The head of the 3 ← 0 band of ⁶Li¹²¹Sb

For the ³Σ⁻ state of ⁶Li¹²¹Sb, with electron spin ignored, let ρ = r/(2.644 Å) > 0 be the scaled bond length and z = 1 − 1/ρ. At rotational quantum number J, in cm⁻¹,

H_J = 0.4208(−d²/dρ² + J(J + 1)/ρ²) + V, V = 105200z² − 75000z³ − 126000z⁴ − 18000z⁵ + 1400000z⁶.

The constant B = 0.4208 belongs to the reduced mass 5.73 u. V was fitted to CCSD(T)/def2-TZVPP energies from 2.23 to 3.29 Å (rms error 2 cm⁻¹ about its unrounded minimum) and made to keep a single well outside that range; the rounded numbers define H_J.

Its eigenvalues are E(v, J), v = 0, 1, …. The R branch has lines R(J) = E(3, J + 1) − E(0, J). Find a J at which they stop rising and turn back, and prove it. All claims are about this model, not about experiment.

Bounds, including derived ones, are rounded outwards (lower ones down, upper ones up). Widths come from the rounded bounds, not all of which are printed.

An uncertified grid solution has rotational constants B₀ = 0.41863 and B₃ = 0.40552. With m = J + 1 the lines are then near 1223.71 + 0.82415m − 0.01311m², highest at J ≈ 30.4. The centrifugal term −4Dm³, with D = 0.4208²/105200 = 1.68×10⁻⁶, moves this to 29.7, and the grid's own lines peak at J = 30. A proof needs opposite signs for

R(30) − R(29) = E(3, 31) − E(3, 30) − E(0, 30) + E(0, 29),
R(31) − R(30) = E(3, 32) − E(3, 31) − E(0, 31) + E(0, 30).

Upper bounds alone decide neither. Sharp lower bounds up to v = 3 need a rough one on v = 4. Sturm's theorem gives V ≥ 83300(z − 0.002)² − 2 on z < 1. This Kratzer potential has the exact levels 83300·0.998²·(1 − g/n²) − 2, with g = 83300/0.4208 = 197956.274 and n = v + ½ + √(g + (J + ½)²). Hence E(4, 29) ≥ 2003.5 (n = 450.399679), E(4, 30) ≥ 2027.6 (n = 450.466954), E(4, 31) ≥ 2052.6 (n = 450.536460) and E(4, 32) ≥ 2078.4 (n = 450.608197).

At J = 31, the 4 functions ρ^(491.1 + k) exp(−483ρ), k = 0, 1, 2, 3, have Ritz values θ = 623.1616, 1033.2092, 1436.9110, 1834.4414, rounded up. The residuals (H − θᵢ)φᵢ of the Ritz vectors have the Gram matrix

G ≈ [6.05393, −29.0937, −1.25486, 3.00083; −29.0937, 144.198, −33.6447, 6.61515; −1.25486, −33.6447, 375.235, −94.2588; 3.00083, 6.61515, −94.2588, 707.366].

The distances to 2052.6 are d = 1429.44, 1019.39, 615.689, 218.159. Lehmann's lower bounds are the eigenvalues of the matrix form of Temple's formula,

θᵢδᵢⱼ − Gᵢⱼ/√(dᵢdⱼ) ≈ [623.1573, 0.0241, 0.0013, −0.0054; 0.0241, 1033.0677, 0.0425, −0.0140; 0.0013, 0.0425, 1436.3015, 0.2572; −0.0054, −0.0140, 0.2572, 1831.1989],

namely E(0, 31) ≥ 623.1573, E(1, 31) ≥ 1033.0676, E(2, 31) ≥ 1436.3013 and E(3, 31) ≥ 1831.1991.

The table's first two rows take their upper bounds from ρ^491.1 to ρ^494.1, times exp(−483ρ), and each later row adds one power at either end. Widths of enclosures are relative to 2B = 0.8416, the spacing of lines near the band's origin. Bounds that are not printed are kept to 7 decimals. Lehmann's times leave out optimizing the Kratzer potential and the exponents.

lower bounds | width of E(0, 31) | width of E(3, 31) | R(30) − R(29) | R(31) − R(30) | time
Kratzer | 3160% | 16900% | [−169, 169] | [−169, 169] | 300 ms
Lehmann, 4 functions | 0.51% | 385% | [−3.3, 3.3] | [−3.3, 3.3] | 30 ms
Lehmann, 6 functions | 0.0013% | 373% | [−3.2, 3.2] | [−3.2, 3.2] | 30 ms
Lehmann, 8 functions | 1.2×10⁻⁵% | 0.43% | [0.0000, 0.0074] | [−0.0276, −0.0204] | 40 ms
Lehmann, 10 functions | 1.2×10⁻⁵% | 0.057% | [0.00314, 0.00407] | [−0.02455, −0.02355] | 50 ms
Lehmann, 12 functions | 1.2×10⁻⁵% | 0.00013% | [0.0036207, 0.0036231] | [−0.0240366, −0.0240342] | 50 ms

Both signs are first decided with 10 functions. The last row gives

J | E(0, J) | E(3, J + 1) | R(J)
29 | [572.4676279, 572.4676280] | [1808.9064707, 1808.9064718] | [1236.4388427, 1236.4388439]
30 | [597.4035056, 597.4035057] | [1833.8459703, 1833.8459714] | [1236.4424646, 1236.4424658]
31 | [623.1578461, 623.1578462] | [1859.5762754, 1859.5762765] | [1236.4184292, 1236.4184304]

So the R branch of ⁶Li¹²¹Sb turns back at J = 30, about 12.7 cm⁻¹ above the band's origin. Both estimates name the right line.

Gaps and ratios use the printed bounds unless stated. Intermediate decimals and uncertified values are each rounded from full precision.